Heat-bath dynamics of sequences of 4 letters with forbidden neighbours

Each site of an infinite chain holds one of a, b, c, d. There may be no string ad, bc, cb, cd, da, dc or dd. A configuration's weight has a factor 2 for each d. At rate 1 each site is redrawn given all the others. Bound the generator's gap Δ in equilibrium.

All bounds are rounded outwards (lower ones down, upper ones up). The percentage width comes from the printed bounds, as does the percentage after “at least”, which is rounded down.

Minus the generator is H = Σhᵢ, with projectors hᵢ = 1 − (conditional average over site i). In each context, with a dot for that site, the odds of a:b:c:d are
1:1:1:0 in a·a
1:1:0:0 in a·b b·a
1:0:1:0 in a·c c·a c·c
1:1:0:2 in b·b
Elsewhere its value is forced.
The moves connect all fillings of 3 or more sites, so only constants are invariant.

H² is H plus anticommutators, and only nearby ones can be negative. They obey {hᵢ,hⱼ} ≥ −c(hᵢ + hⱼ), with c the largest canonical correlation below 1 between the two sites, given the rest. The leading cases, one for each nonzero value:
context | joint weights | c²
a··a | [[1,1,1,0], [1,1,0,0], [1,0,1,0], [0,0,0,0]] | (36x − 1)(4x − 1) = 0, x = 1/4
a··b | [[1,1,0,0], [1,1,0,2], [1,0,0,0], [0,0,0,0]] | (8x − 1)(3x − 1) = 0, x = 1/3
a··c | [[1,0,1,0], [1,0,0,0], [1,0,1,0], [0,0,0,0]] | 1/6
b··b | [[1,1,0,0], [1,1,0,2], [0,0,0,0], [0,2,0,0]] | 16x² − 9x + 1 = 0, x = (9 + √17)/32
So c ≤ 0.641: H² ≥ (1 − 2c)H has coefficient −0.282 and fails.

The transfer matrix on a, b, c, d is [[1,1,1,0], [1,1,0,2], [1,0,1,0], [0,1,0,0]]. From x(x³ − 3x² − x + 5) = 0 its top eigenvalue is 2.675, with left vector (1, 1.078, 0.5970, 0.8061) and right (1, 1.078, 0.5970, 0.4030). Unrounded, these give P(aa) = 0.131, P(ab) = 0.142, P(ac) = 0.0785, P(ba) = 0.142, P(bb) = 0.153, P(bd) = 0.114, P(ca) = 0.0785, P(cc) = 0.0468, P(db) = 0.114, which add up to 1 before rounding.

Upper bounds. A test function Σₓe^(ikx)uₓ gives Δ ≤ f/S, its Dirichlet form over its variance, per site. Below, [w] is 1 where the string w occurs and 0 elsewhere. For u = [b] − [c] at k = 0, f sums probability × rate × |change|² over one direction of each move that contributes: (d→b) 0.114 × 1/4 × 1; a(b→a)a 0.0491 × 1/3 × 1; a(b→a)b 0.0530 × 1/2 × 1; a(c→a)a 0.0491 × 1/3 × 1; a(c→a)c 0.0293 × 1/2 × 1; a(c→b)a 0.0491 × 1/3 × 4; b(b→a)a 0.0530 × 1/2 × 1; b(b→a)b 0.0571 × 1/4 × 1; c(c→a) 0.0468 × 1/2 × 1. S is the Fourier sum of the covariances at all distances, and both come from unrounded values. The best few distinct bounds from each length of string, with k the best multiple of π/2 or π/3 for each u:
u | mean | covariance at distance 0, 1, … | k | S | f | Δ ≤
[c] | 0.125 | 0.110, 0.0311, 0.0193 | 0 | 0.261 | 0.0709 | 0.272
[b] − [c] | 0.283 | 0.454, 0.119, 0.120 | 0 | 1.18 | 0.232 | 0.197
[b] − [d] | 0.295 | 0.436, −0.162, 0.0883 | π | 1.0649 | 0.24282 | 0.229
[c] − [d] | 0.0111 | 0.239, 0.0467, 0.0668 | 0 | 0.589 | 0.128 | 0.218
[ac] | 0.0785 | 0.0723, −0.00616, 0.00481 | 0 | 0.08029 | 0.04152 | 0.518
[bd] | 0.114 | 0.101, −0.0131, 0.0189 | π | 0.179 | 0.0571 | 0.319
Optimizing u on 2, 3, 4, 5 sites (5, 14, 35, 89 parameters, 0.05 s) gives Δ ≤ 0.126, 0.1192, 0.1181, 0.1178 at k = 0.

Lower bounds. Let εₘ be the least nonzero level of m consecutive terms with the worst fixed boundary. Terms more than 1 apart commute, so their products are ≥ 0, and ‖h‖ ≤ 1. Squaring the block and adding its translates, as Knabe did, then gives Δ ≥ (mεₘ − 1)/(m − 1). Gosset and Mozgunov's weights j(m + 1 − j) on the terms give (28/27)(ε₆ − 3/28) at m = 6. A semidefinite program also finds a γ for which H² − γH splits into positive m-term pieces and positive distant products, so Δ ≥ γ.
m | largest matrix | εₘ ≥ | that boundary | Knabe | Gosset–Mozgunov | unknowns in the program | γ | seconds
2 | 7 | 0.3596 | b…b | none | none | 11 | fails (≈ −0.21) | 0.02
3 | 18 | 0.2760 | a…a | none | none | 106 | 0.0227 | 0.08
4 | 45 | 0.2225 | a…a | none | 3/112 | 777 | 0.0983 | 0.4
5 | 114 | 0.1848 | a…a | none | 0.0458 | 5241 | 0.1132 | 22
6 | 288 | 0.1691 | a…a | 0.00292 | 0.0642 | – | not run | 0.2

So 0.1132 ≤ Δ ≤ 0.1178, a width of 3.9% of the upper bound. The level ε₆ exceeds Δ by at least 43%.